Four electrons in a harmonic trap with a dimple, in one dimension

Four electrons (ħ = m = 1) move in the continuum on the whole line, in the potential v(x) = 0.125x² − exp(−x²). They have the softened Coulomb repulsion w(r) = 1/√(r² + 1). E is the lowest singlet, and E′ the lowest triplet.

Bounds, including those on v, orbital energies and Onsager's cost, are rounded outwards (lower ones down, upper ones up). Gaps and the percentage recovered come from the printed numbers.

Cutting the line at ±8 with Neumann conditions can only lower E, and v ≥ 7.999 outside. With one, two, three or four electrons out there, their repulsion dropped and the rest bounded as below, the energy is at least 1.566 + 7.999 = 9.565, −0.033 + 2 × 7.999 = 15.965, −0.400 + 3 × 7.999 = 23.597 or 4 × 7.999 = 31.996. So a lower bound for |x| < 8 holds on the whole line, up to 9.565.

Inside the cuts, orbitals 1 to 5 have energies of at least −0.400, 0.519, 1.086, 1.602, 2.122. Dropping w gives E ≥ −2 × 0.400 + 2 × 0.519 = 0.238.

Onsager: w is positive definite, so the four electrons with countercharges 0.9, 0.9, 0.9 and 0.9 at −1.75, −0.5, 0.5 and 1.75 have energy ≥ 0, self-terms included. In place of their repulsion, v gains 0.9w(|x + 1.75|) + 0.9w(|x + 0.5|) + 0.9w(|x − 0.5|) + 0.9w(|x − 1.75|), at a cost of ½(4 + 0.9² + 0.9² + 0.9² + 0.9²)w(0) + 0.81w(1) + 1.62w(1.25) + 1.62w(2.25) + 0.81w(3.5) ≤ 6.086. The new levels inside the cuts give E ≥ 2 × 2.005 + 2 × 2.586 − 6.086 = 3.096, recovering 83% of w's effect (about 3.45).

A preliminary trial state gives E ≤ 3.69. Bazley's inequality w ≥ P[P(w + c)⁻¹P]⁻¹P − c holds for any projection P and shift c > 0. If P keeps the orbital products with energy under the cutoff 3.69 + 6c, all others stay at or above 3.69, and a finite matrix gives the bound. Projected singly, the pairs in the orbitals (1,1,2,2), even or odd under exchange, would trade means for harmonic means:
pair | number | ⟨w⟩ | 1/⟨1/(w + 0.2)⟩ − 0.2
(1,1) even | 1 | 0.785 | 0.744
(1,2) odd | 3 | 0.625 − 0.097 ≈ 0.528 | 0.492
(1,2) even | 1 | 0.625 + 0.097 ≈ 0.722 | 0.668
(2,2) even | 1 | 0.595 | 0.508
First order is about 0.238 + 0.785 + 3 × 0.528 + 0.722 + 0.595 ≈ 3.924. The cutoff 4.89 keeps 69 singlets and gives 3.677. The best trial state's main configurations in the first eight orbitals have these uncertified weights.
orbitals | energy | in that matrix's lowest state | in the best trial state
(1,1,2,2) | −2 × 0.400 + 2 × 0.519 = 0.238 | 0.7753 | 0.7734
(1,1,2,4) | −2 × 0.400 + 0.519 + 1.602 = 1.321 | 0.1507 | 0.1514
(1,2,2,3) | −0.400 + 2 × 0.519 + 1.086 = 1.724 | 0.0339 | 0.0348
(1,1,3,3) | −2 × 0.400 + 2 × 1.086 = 1.372 | 0.0339 | 0.0339
(1,1,4,4) | −2 × 0.400 + 2 × 1.602 = 2.404 | 0.0026 | 0.0026
(1,1,3,5) | −2 × 0.400 + 1.086 + 2.122 = 2.408 | 0.0012 | 0.0012
(1,2,3,4) | −0.400 + 0.519 + 1.086 + 1.602 = 2.807 | 0.0006 | 0.0007
all others | – | 0.0018 | 0.0020

Rayleigh–Ritz with walls at ±8 gives upper bounds, and gaps are relative to w's effect, 3.45.
c | cutoff | Neumann states | lower | upper | gap | time
0.2 | 4.89 | 69 | 3.6773 | 3.6849 | 0.22% | 60 ms
0.5 | 6.69 | 182 | 3.6820 | 3.6843 | 0.067% | 90 ms
1 | 9.69 | 671 | 3.68361 | 3.68404 | 0.012% | 0.48 s
At the fixed cutoff 6.69, c = 0.025 gives 3.6799, c = 0.25 gives 3.6813, c = 0.5 gives 3.6820 and c = 0.55 gives only the omitted states' 6.69 − 6 × 0.55 = 3.39. Altogether 3.68361 ≤ E ≤ 3.68404.

The same method encloses the other states.
state | bound without w (inside the cuts) | main orbitals and weight | lower | upper | minus E
lowest triplet | 0.805 | (1,1,2,3), 82% | 3.91416 | 3.91458 | [0.23012, 0.23097]
lowest quintet | 2.807 | (1,2,3,4), 89% | 5.27385 | 5.27401 | [1.58981, 1.59040]
The ratio of the quintet's excitation energy to the triplet's lies in [6.883, 6.912].

Other repulsions give:
w | E | E′ − E
0.1/√(r² + 1) | [0.60646, 0.60648] | [0.52925, 0.52932]
0.25/√(r² + 1) | [1.14771, 1.14791] | [0.47379, 0.47416]
0.5/√(r² + 1) | [2.02605, 2.02641] | [0.38518, 0.38592]
1.5/√(r² + 1) | [5.19473, 5.19545] | [0.11685, 0.11937]